Zero-point isotope shift between ¹³⁸Ba⁷⁹Br and ¹³⁸Ba⁸¹Br

The ²Σ⁺ state of ¹³⁸Ba⁷⁹Br, not rotating and with electron spin ignored, is modelled in cm⁻¹ on the whole line by

H = −0.483623 d²/dx² + V, V = 18310y² + 1000y³ + 900y⁴ − 400y⁵, y = 1 − e⁻ˣ < 1.

Here x = 1.2(r − 2.894) for a bond length r in Å, and the reduced mass 50.194 u gives the kinetic coefficient K = 0.483623. V was fitted to CCSD(T)/def2-TZVPP energies from 2.63 to 3.24 Å (rms error 0.6 cm⁻¹ about its unrounded minimum) and made to keep a single well outside that range; the rounded numbers define H.

For ¹³⁸Ba⁸¹Br (reduced mass 50.9949 u) V is the same and K = 0.476028. With E(K) the lowest eigenvalue, bound Δ = E(0.483623) − E(0.476028), and the rms spread of r in ¹³⁸Ba⁷⁹Br. All claims are about this model, not about experiment.

Bounds, including derived ones and any figure marked "at least", are rounded outwards (lower ones down, upper ones up). Percentages of Δ come from the printed bounds, and ⟨V⟩ is the printed upper bound less the kinetic energy.

Sturm's theorem gives V ≥ 18087(y + 0.00011)² − 0.018, a Morse curve, so at each K used below

E(K) ≥ 1.00011√(18087K) − K/4 − 0.018.

This is 93.398 for ¹³⁸Ba⁷⁹Br and 92.662 for ¹³⁸Ba⁸¹Br. The state exp(−px − be⁻ˣ) has kinetic energy Kp/2. For ¹³⁸Ba⁷⁹Br, p = 194.14 and b = 194.6 give 46.945285 and ⟨V⟩ ≈ 47.059182, so E ≤ 94.004467, with energy variance 0.09681. For ¹³⁸Ba⁸¹Br, p = 195.74 and b = 196.2 give 46.588860 and ⟨V⟩ ≈ 46.675305, so E ≤ 93.264165, with energy variance 0.09546. From V ≥ 18000y², the next levels are at least 278.8 and 276.6. Temple's inequality subtracts 0.09681/184.80 and 0.09546/183.34, leaving the lower bounds 94.003942 and 93.263643.

Subtracting gives 0.1 ≤ Δ ≤ 1.4 with the Morse bound. But H is linear in K, so E(K) is concave, and the slope Δ/0.007595 lies between those of chords reaching a distance h further out on either side, to fictitious masses. Errors in E are then multiplied by 0.007595/h, while curvature costs more as h grows. With h = 0.07, the Morse formula gives E(0.553623) ≥ 99.921 and E(0.406028) ≥ 85.586, so

(99.921 − 94.004467)/0.07 ≤ Δ/0.007595 ≤ (93.264165 − 85.586)/0.07, or 0.64 ≤ Δ ≤ 0.84.

The table repeats this with three grades of bound on E, each also calculated at the fictitious masses. The last multiplies the trial state by a sextic in y (6 ms per mass), which gives [94.0042923, 94.0042924] and [93.2639937, 93.2639938] for the two real ones.

Δ from | Morse | Temple | Temple, 7 functions
subtraction | [0.1, 1.4] | [0.7397, 0.7409] | [0.7402985, 0.7402987]
h = 0.2 | [0.64, 0.87] | [0.67, 0.85] | [0.67, 0.85]
h = 0.07 | [0.64, 0.84] | [0.712, 0.773] | [0.712, 0.773]
h = 0.02 | [0.49, 0.98] | [0.729, 0.752] | [0.729, 0.752]
h = 0.005 | [−0.2, 1.7] | [0.734, 0.746] | [0.7354, 0.7453]
h = 0.001 | [−3.9, 5.4] | [0.733, 0.748] | [0.7369, 0.7437]

With the Morse bound, chords at h = 0.07 narrow the width from 176% of Δ to 27%. With Temple's, subtraction (0.16% of Δ) beats the best chords (1.6%, at h = 0.005). With 7 functions, subtraction (2.7×10⁻⁵% of Δ) beats the best chords (0.92%, at h = 0.001). The table's best ends give 0.7402985 ≤ Δ ≤ 0.7402987 cm⁻¹. The harmonic rule √18310·(√0.483623 − √0.476028) = 0.741829 is too high by at least 0.0015; less the Morse term 0.007595/4 it is 0.739930, too low by at least 0.00036.

The slope dE/dK is ⟨−d²/dx²⟩. Chords to K = 0.483623 ± 0.0005, with 11 functions, put it between 97.061 and 97.113, so Heisenberg's inequality gives Var x ≥ 1/(4·97.113). In the other direction, the sum rule Σₙ(Eₙ − E₀)|x₀ₙ|² = 0.483623 gives Var x ≤ 0.483623/(E₁ − E₀). From V ≥ 18100(y + 0.0004)² − 1, E₂ ≥ 463, and Lehmann's method with 10 functions proves E₁ − E₀ ≥ 187.38. Dividing by the scale 1.2 Å⁻¹, the rms spread of r in ¹³⁸Ba⁷⁹Br lies in [4.2281, 4.2337] pm. A grid solution has 4.2312 pm, with 0.23% of the sum rule beyond n = 1 (both uncertified). The harmonic value 4.22434 pm is too low by at least 0.0037 pm.

Gaps and ratios use the printed bounds unless stated. Intermediate decimals and uncertified values are each rounded from full precision.